Zero-point energy of ZnBr₂ with the exact kinetic energy

In ZnBr₂, let ρ₁ and ρ₂ be the vectors from the central Zn to the two Br atoms, in units of 2.242 Å, and θ the angle between them. Put uᵢ = 1/|ρᵢ|, zᵢ = 1 − uᵢ and d = cos θ + 1. With the commonest isotopes and the centre of mass removed, in cm⁻¹,

H = −0.0425(∇₁² + ∇₂²) − (0.229∇₁ + 0.229∇₂)² + V₁ + V₂ + 0.0425(u₁² + u₂²)(132000d − 32000d²) + W,
Vᵢ = 263000zᵢ² − 307000zᵢ³ + 9000000zᵢ⁶,
W = 1800z₁z₂.

The potential was fitted to B3LYP/def2-TZVPP gradients near equilibrium, except for the sixth powers, which were added to keep each Vᵢ above most of its quadratic term. The bend had its last coefficient reduced in size, to leave it one minimum. The rounded numbers define H. Bound the lowest of its levels E₀ ≤ E₁ ≤ … with zero angular momentum and no exchange symmetry imposed. All claims are about this model, not about experiment.

Bounds, including any figure marked "at least", are rounded outwards (lower ones down, upper ones up), and the coefficients of inequalities in the safe direction. Gaps and percentages come from the printed bounds.

Three steps lead to a solvable operator below H. The term with the sum of gradients is the central Zn atom's kinetic energy, which is nonnegative and is dropped. By Sturm's theorem Vᵢ ≥ 215000zᵢ². And completing squares, 1800z₁z₂ ≥ −900(z₁² + z₂²).

At zero angular momentum ψ depends only on the lengths ρᵢ and on c = cos θ, and on ρ₁ρ₂ψ each −∇ᵢ² acts as −∂²/∂ρᵢ² + uᵢ²L², with L² = −∂_c(1 − c²)∂_c. What is left therefore separates, since both bonds see the same angular operator L² + 132000d − 32000d². Its lowest levels λ are at least 513.06, 1538.22 and 2560.92, as found in Legendre polynomials with the potential among high degrees replaced by its minimum.

Each bond is then a Kratzer problem k(−∂²/∂ρ² + λu²) + Dz², with levels D(1 − g/n²) for g = D/k and n = v + ½ + √(g + λ + ¼), v = 0, 1, …. For Zn–Br, k = 0.0425 and D = 215000 − 900 = 214100, so g ≈ 5037650 and the lowest has n − √g ≈ 0.614347 and an energy of at least 117.15. Adding the two bonds' energies at the same λ, for quanta (v₁, v₂, angular), gives E₀ ≥ 234.3 from (0, 0, 0), E₁ ≥ 321.34 from (0, 0, 1), E₂ ≥ 408.14 from (0, 0, 2) and E₃ ≥ 424.8 from (0, 1, 0) (400 ms).

That bound on E₀ is 149 under the best upper bound below, or 39% of E₀. In the best trial state below (uncertified), the central atom's kinetic energy accounts for 99 of it, the lowered stretching curves for 27 and the cross terms for 0.4; the other 22.6 is gained by relaxing the state.

Temple's inequality needs a bound on E₁ above E₀ ≈ 383.1, and 321.34 is below it. Call the separable operator H₀. The levels of H₀ + t(H − H₀) rise with t, so a lower bound at one t holds at all larger t, and for H. If at some t a level's Ritz value is under the known bound on the next, Lehmann's method bounds that level and all lower ones from below. Starting from the separable state (0, 0, 3), with 520 functions (25 s):

t | known | Ritz value of the level beneath, at this t | new bounds
0.14 | E₅ ≥ 494.7 | 484.0 | E₄ ≥ 484
0.18 | E₄ ≥ 484 | 475.1 | E₃ ≥ 475.1
0.22 | E₃ ≥ 475.1 | 468.5 | E₂ ≥ 468.4
0.58 | E₂ ≥ 468.4 | 462.6 | E₁ ≥ 462.5

Now take ρ₁^1665.1 exp(−1664ρ₁) ρ₂^1665.1 exp(−1664ρ₂) (1 − cos θ)^276 times a polynomial in ρ₁, ρ₂ and cos θ. All integrals are rational multiples of its norm (3.1 s). The Ritz energy ε is an upper bound, and with E₁ ≥ 462.5 and the variance σ², Temple's lower bound is ε − σ²/(462.5 − ε), provided that the denominator is positive.

degree | functions | ε | σ² | Temple's bound | gap/E₀
0 | 1 | 396.7 | 7689 | 279.8 | 31%
2 | 10 | 383.9 | 701.8 | 374.8 | 2.4%
4 | 35 | 383.14 | 50.21 | 382.50 | 0.17%
6 | 84 | 383.100 | 3.326 | 383.058 | 0.011%
8 | 165 | 383.0981 | 0.2218 | 383.0952 | 0.00076%
10 | 286 | 383.09797 | 0.01497 | 383.09777 | 5.2×10⁻⁵%

So 383.09777 ≤ E₀ ≤ 383.09797 for ZnBr₂. The harmonic frequencies of this H are 393.084, 211.809, 81.330 and 81.330, and half their sum, 383.7765, is too high by at least 0.67. The best state has ⟨zᵢ⟩ = 0.00123 and ⟨d⟩ = 0.0036, uncertified.

Gaps and ratios use the printed bounds unless stated. Intermediate decimals and uncertified values are each rounded from full precision, but the half sum and the gain from relaxing use the printed ones. The final lower bound is the row of degree 10.